Stability against breakup of charges (+3, −1, −1, −1) of masses (5, 1.5, 1, 1) in a plane

Four point charges move in a continuous plane, with H = Σ pᵢ²/2mᵢ + Σᵢ<ⱼ qᵢqⱼ/rᵢⱼ and ħ = 1. Particles 1 to 4 have charges +3, −1, −1, −1 and masses 5, 1.5, 1, 1. E is the bottom of the spectrum, at zero total momentum, with identical particles symmetric in space. Labels such as 12 name groups of particles. Is there a bound state, and by how much?

All bounds are rounded outwards (lower ones down, upper ones up). Percentages come from the printed numbers and, except the first trial function's, are rounded down.

By the HVZ theorem the continuum starts at the lowest breakup into two fragments. A trial energy proves binding only against lower bounds on those. A fragment with no attraction counts as 0, and a pair with attraction −g/r and ν = 1/mᵢ + 1/mⱼ has −2g²/ν. Triples are bounded below by a verified local energy (Barta) or by their pairs. Upper bounds come from Gaussians or from their own breakups. Rounded outwards:
12: g = 3, ν = 13/15, energy [−20.770, −20.769]
13, 14: g = 3, ν = 1.2, energy −15
123, 124: [−29.641, −29.562], at least 42% below its pair 12
134: [−24.651, −24.591], at least 63% below its pair 13

The breakups, up to symmetry, are:
fragments | their charges | energy
123 + 4 | +1, −1 | [−29.641, −29.562]
134 + 2 | +1, −1 | [−24.651, −24.591]
12 + 34 | +2, −2 | [−20.770, −20.769]
13 + 24 | +2, −2 | −15
234 + 1 | −3, +3 | 0
The lowest is 123 + 4. If the lowest breakup has oppositely charged fragments, their 1/r tail binds them. Here every breakup is of that type. So the system is bound whatever a trial function gives.

A first trial function is exp(−Σ aᵢⱼrᵢⱼ²), with a₁₂ = 17, a₁₃ = a₁₄ = 4.0 and the rest zero. Its kinetic energy is Σaν ≈ (17 × 13/15 + 2 × 4.0 × 1.2) ≈ 24.3. Each ⟨1/r⟩ is √(2π/Ω), where Ω is the pair's resistance in a network of conductances aᵢⱼ: Ω₁₂ = 0.05882, Ω₁₃ = Ω₁₄ = 0.2500, Ω₂₃ = Ω₂₄ = 0.3088, Ω₃₄ = 0.5000. The potential energy is −3 × 10.34 − 6 × 5.013 + 2 × 4.511 + 3.545 ≈ −48.5. The total, about −24.2, is 18% short of −29.641.

Sums of such Gaussians, symmetrized and with every aᵢⱼ locally optimized as a random search adds terms, under a growing cap on their widths, give in ball arithmetic the upper bounds U. Margins are relative, and rounded down.
Gaussians | U | margin below −29.641 | below −29.562 (no proof) | seconds
1 | −25.9 | −12.7% | −12.4% | 0.03
3 | −31.8 | 7.28% | 7.57% | 0.1
8 | −33.6 | 13.3% | 13.6% | 0.4
20 | −34.019 | 14.7% | 15.0% | 1.4
60 | −34.093 | 15.0% | 15.3% | 4.1
200 | −34.099 | 15.0% | 15.3% | 16

U first passes −29.641 with three Gaussians. The system is bound, by at least 4.45. A separate splitting of H into triples gives E ≥ −34.74, so the binding energy is at most 5.18.

In the last trial state (⟨1/r⟩ is rounded so as to raise the energy, and ⟨r⟩ is uncertified):
pairs | qᵢqⱼ | ⟨1/r⟩ | ⟨r⟩ | ⟨r⟩ of the pair alone
12 | −3 | 12.394 | 0.170 | 0.144
13, 14 | −3 | 7.4973 | 0.293 | 0.200
23, 24 | +1 | 5.0288 | 0.351 | –
34 | +1 | 3.9107 | 0.440 | –